A waveguide of width 3 with two bulges

x | 0 | 2 | 6 | 8 | 10 | 16 | 17
ceiling | 3 | 5 | 3 | 2 | −1 | −3 | −1
floor | 0 | −1 | 0 | −2 | −3 | −5 | −4

Two hard walls run straight between these heights, and level beyond them. Bound the eigenvalues λₙ of −∇² below the continuum.

Bounds are rounded outwards (lower ones down, upper ones up), and all levels with the potential V are rounded down. Gaps and percentages come from the printed numbers.

The continuum's edge is π²/9 = 1.096623. A cross-section of width w costs at least V = π²/w², so the lowest level of −f″ + Vf is a lower bound. Trial states f(x) times the local transverse ground state instead see W = V + (π²(a² + ab + b²)/3 + (a − b)²/4)/w², where a and b are the floor's and ceiling's slopes. So every level of −f″ + Wf is an upper bound (Born–Huang).

x | w | a, b | Ww²
0 to 2 | 3 to 6 | −1/2, 1 | 5π²/4 + 9/16 = 12.90
2 to 6 | 6 to 3 | 1/4, −1/2 | 17π²/16 + 9/64 = 10.63
6 to 8 | 3 to 4 | −1, −1/2 | 19π²/12 + 1/16 = 15.69
8 to 10 | 4 to 2 | −1/2, −3/2 | 25π²/12 + 1/4 = 20.81
10 to 16 | 2 | −1/3, −1/3 | 10π²/9 = 10.97
16 to 17 | 2 to 3 | 1, 2 | 10π²/3 + 1/4 = 33.15

At the energy edge − κ², the solution that decays on the left starts with f′/f = κ. By Sturm, a level lies lower exactly if f has a node or ends with f′/f < −κ. In unit steps, integrate with each step's least V at κ = 0.78, and with its largest W at κ = 0.56. The integration carries unrounded values.

to x | w there | least V | f′/f | largest W | f′/f
1 | 9/2 | 0.487 | 0.438 | 1.433 | 0.750
2 | 6 | 0.274 | 0.141 | 0.637 | 0.334
3 | 21/4 | 0.274 | −0.078 | 0.386 | −0.091
4 | 9/2 | 0.358 | −0.234 | 0.525 | −0.416
5 | 15/4 | 0.487 | −0.306 | 0.756 | −0.764
6 | 3 | 0.702 | −0.149 | 1.181 | −1.274
7 | 7/2 | 0.806 | 0.161 | 1.743 | −25.9
8 | 4 | 0.617 | 0.246 | 1.281 | node
9 | 3 | 0.617 | 0.299 | 2.312 | –
10 | 2 | 1.097 | 0.646 | 5.203 | –
11 | 2 | 2.467 | 1.346 | 2.742 | –
12 | 2 | 2.467 | 1.403 | 2.742 | –
13 | 2 | 2.467 | 1.407 | 2.742 | –
14 | 2 | 2.467 | 1.407 | 2.742 | –
15 | 2 | 2.467 | 1.407 | 2.742 | –
16 | 2 | 2.467 | 1.407 | 2.742 | –
17 | 3 | 1.097 | 0.880 | 8.287 | –

The first ends above −0.78 with no node, so no level is below 0.4882. The second has a node, so λ₁ ≤ 0.7831. These and finer steps give these levels, where with V only the first is a bound:

step | levels with V | with W
1 | 0.5044, 0.8594 | 0.7792
1/4 | 0.5586, 0.9552 | 0.6752
1/32 | 0.5776, 0.9867 | 0.6511

Cutting off a lead 1.5 widths down with a Robin wall of coefficient κ leaves a tail that costs at least its threshold minus κ². So λₙ is at least the smaller of that and the cut region's n-th level, which finite elements bound by Lehmann–Goerisch. The same functions, with tails that decay at the rate κ, give upper bounds. Binding is the edge minus the upper bound.

n | κ | lower | upper | binding/edge | gap/binding
1 | 0.6857 | 0.626319 | 0.626320 | 42.9% | 0.00021%

Neumann cuts at x = 0 and 17 leave level 2 at or above 1.101, so exactly one level lies below the edge. Of the binding energy of λ₁, in steps of 1/32, V gives 110%, and W gives 95%. The stepped V also has one spurious level.